10 to 34 fermions held together by a linear potential in two dimensions

N identical fermions move in the two-dimensional continuum at zero total momentum, with H = Σpᵢ²/2m + Σv(rᵢⱼ) over all pairs and v(r) = r. Units are ħ = m = 1. They have four spin states. Bound the bottom E of the spectrum when these hold 4 + 3 + 2 + 1, 3 + 3 + 3 + 3, 7 + 7 + 2 + 1 or 12 + 9 + 8 + 5 particles.

Bounds are rounded outwards (lower ones down, upper ones up), with each boson energy in the summary rounded up. Gaps come from the printed numbers.

Pairs. At zero total momentum H is the sum over pairs of ap² + v with a = 2/N (Hall–Post), so an even pair is above that operator's lowest even level, and an odd pair above its lowest odd one. Even pairs outnumber odd ones by at most Σ(column − row) over the Young diagram whose columns are the spin populations.
Stars. H is also half the sum, over each choice of a central particle, of the others moving independently around it in ap² + v with a = 1/(N − 1) (Lévy-Leblond). They must fill its levels by Pauli's rule. Let Fₙ be the sum of the lowest n states; labels such as 1p count the levels within a partial wave. A spin state with n particles then contributes [(N − n)Fₙ + nFₙ₋₁]/2.
Upper bounds come from determinants of oscillator orbitals, the lowest being exp(−r²/2s), filled in the order x, y, xx, xy, …. With Q quanta, their internal kinetic energy is (Q + (N − 1))/2s, and their potential energy is a sum of Talmi integrals Iₖ, the means of v in the densities r²ᵏ exp(−r²/2s). As v is concave in r², any tangent α + λr² lies above it, and that solvable problem bounds E from the same side (envelope theory).

N = 4 + 3 + 2 + 1. At a = 1/5 the even and odd levels are at least 1.015 and 1.679. The diagram gives 0, so on average at least 22.5 of the 45 pairs are odd, and E ≥ 22.5 × 1.015 + 22.5 × 1.679 ≥ 60.61. At a = 1/9 the lowest states are at or above 0.835 (1s), 1.380 (1p ×2) and 1.764 (2s), so E ≥ 3 F₄ + 5.5 F₃ + 5.5 F₂ + 5.5 F₁ = 3 × 5.359 + 5.5 × 3.595 + 5.5 × 2.215 + 5.5 × 0.835 ≥ 52.62. The determinant has Q = 7 and ⟨H⟩ = 8/s + (315/16)I₀ + (319/16)I₁ + (17/16)I₂ + (69/16)I₃. At s = 0.352, I₀, I₁, … ≈ 0.743586, 1.11538, 1.39422, 1.62659, so ⟨H⟩ ≈ 22.7273 + 45.3733 and E ≤ 68.11. The tangent at r = 1.08 has α ≈ 0.5400 and λ ≈ 0.4630, so E ≤ 45α + 16√(20λ) ≤ 72.99.

N = 3 + 3 + 3 + 3. At a = 1/6 the even and odd levels are at least 0.956 and 1.580. The diagram gives 6, so at least 30 of the 66 pairs are odd, and E ≥ 36 × 0.956 + 30 × 1.580 ≥ 81.8. At a = 1/11 the lowest states are at or above 0.781 (1s) and 1.291 (1p ×2), so E ≥ 18 F₃ + 6 F₂ = 18 × 3.363 + 6 × 2.072 ≥ 72.9. The determinant has Q = 8 and ⟨H⟩ = 9.5/s + 30I₀ + 24I₁ + 12I₂. At s = 0.308, I₀, I₁, … ≈ 0.695561, 1.04334, 1.30418, so ⟨H⟩ ≈ 30.844 + 61.557 and E ≤ 92.5. The tangent at r = 0.998 has α ≈ 0.4990 and λ ≈ 0.5010, so E ≤ 66α + 19√(24λ) ≤ 98.9.

N = 7 + 7 + 2 + 1. At a = 2/17 the even and odd levels are at least 0.851 and 1.407. The diagram gives −29, so on average at least 82.5 of the 136 pairs are odd, and E ≥ 53.5 × 0.851 + 82.5 × 1.407 ≥ 161.6. At a = 1/16 the lowest states are at or above 0.689 (1s), 1.139 (1p ×2), 1.456 (2s), 1.514 (1d ×2) and 1.783 (2p ×2), so E ≥ 10 F₇ + 7 F₆ + 7.5 F₂ + 9 F₁ = 10 × 9.234 + 7 × 7.451 + 7.5 × 1.828 + 9 × 0.689 ≥ 164.4. The determinant has Q = 23 and ⟨H⟩ ≈ 19.5/s + 271.03 √s. At s = 0.275, ⟨H⟩ ≈ 70.91 + 142.13 and E ≤ 213.1. The tangent at r = 1.12 has α ≈ 0.56000 and λ ≈ 0.44643, so E ≤ 136α + 39√(34λ) ≤ 228.2.

N = 12 + 9 + 8 + 5. At a = 1/17 the even and odd levels are at least 0.675 and 1.116. The diagram gives −100, so on average at least 330.5 of the 561 pairs are odd, and E ≥ 230.5 × 0.675 + 330.5 × 1.116 ≥ 524.4. At a = 1/33 the lowest states are at or above 0.541 (1s), 0.895 (1p ×2), 1.144 (2s), 1.190 (1d ×2), 1.400 (2p ×2), 1.452 (1f ×2), 1.611 (3s) and 1.640 (2d ×2), so E ≥ 11 F₁₂ + 6 F₁₁ + 12.5 F₉ + 17.5 F₈ + 4 F₇ + 14.5 F₅ + 2.5 F₄ = 11 × 14.810 + 6 × 13.170 + 12.5 × 10.107 + 17.5 × 8.655 + 4 × 7.255 + 14.5 × 4.665 + 2.5 × 3.475 ≥ 625.0. The determinant has Q = 65 and ⟨H⟩ ≈ 49/s + 1234.4 √s. At s = 0.185, ⟨H⟩ ≈ 264.9 + 530.9 and E ≤ 795.8. The tangent at r = 1.01 has α ≈ 0.50500 and λ ≈ 0.49505, so E ≤ 561α + 98√(68λ) ≤ 852.0.

Summary. The first bound puts every pair in the even level. The gap is between the best lower bound and the upper one, relative to the trial state's kinetic energy.
N | no Pauli rule | parity | stars | upper bound | gap
4 + 3 + 2 + 1 | 45.67 | 60.61 | 52.62 | 68.11 | 33% (parity)
3 + 3 + 3 + 3 | 63.0 | 81.8 | 72.9 | 92.5 | 35% (parity)
7 + 7 + 2 + 1 | 115.7 | 161.6 | 164.4 | 213.1 | 69% (stars)
12 + 9 + 8 + 5 | 378.6 | 524.4 | 625.0 | 795.8 | 64% (stars)
Subtracting the energy of a Gaussian state of as many bosons proves that antisymmetry costs at least 60.61 − 45.89 = 14.72 for N = 10, 81.8 − 63.4 = 18.4 for N = 12, 164.4 − 116.2 = 48.2 for N = 17 and 625.0 − 380.5 = 244.5 for N = 34.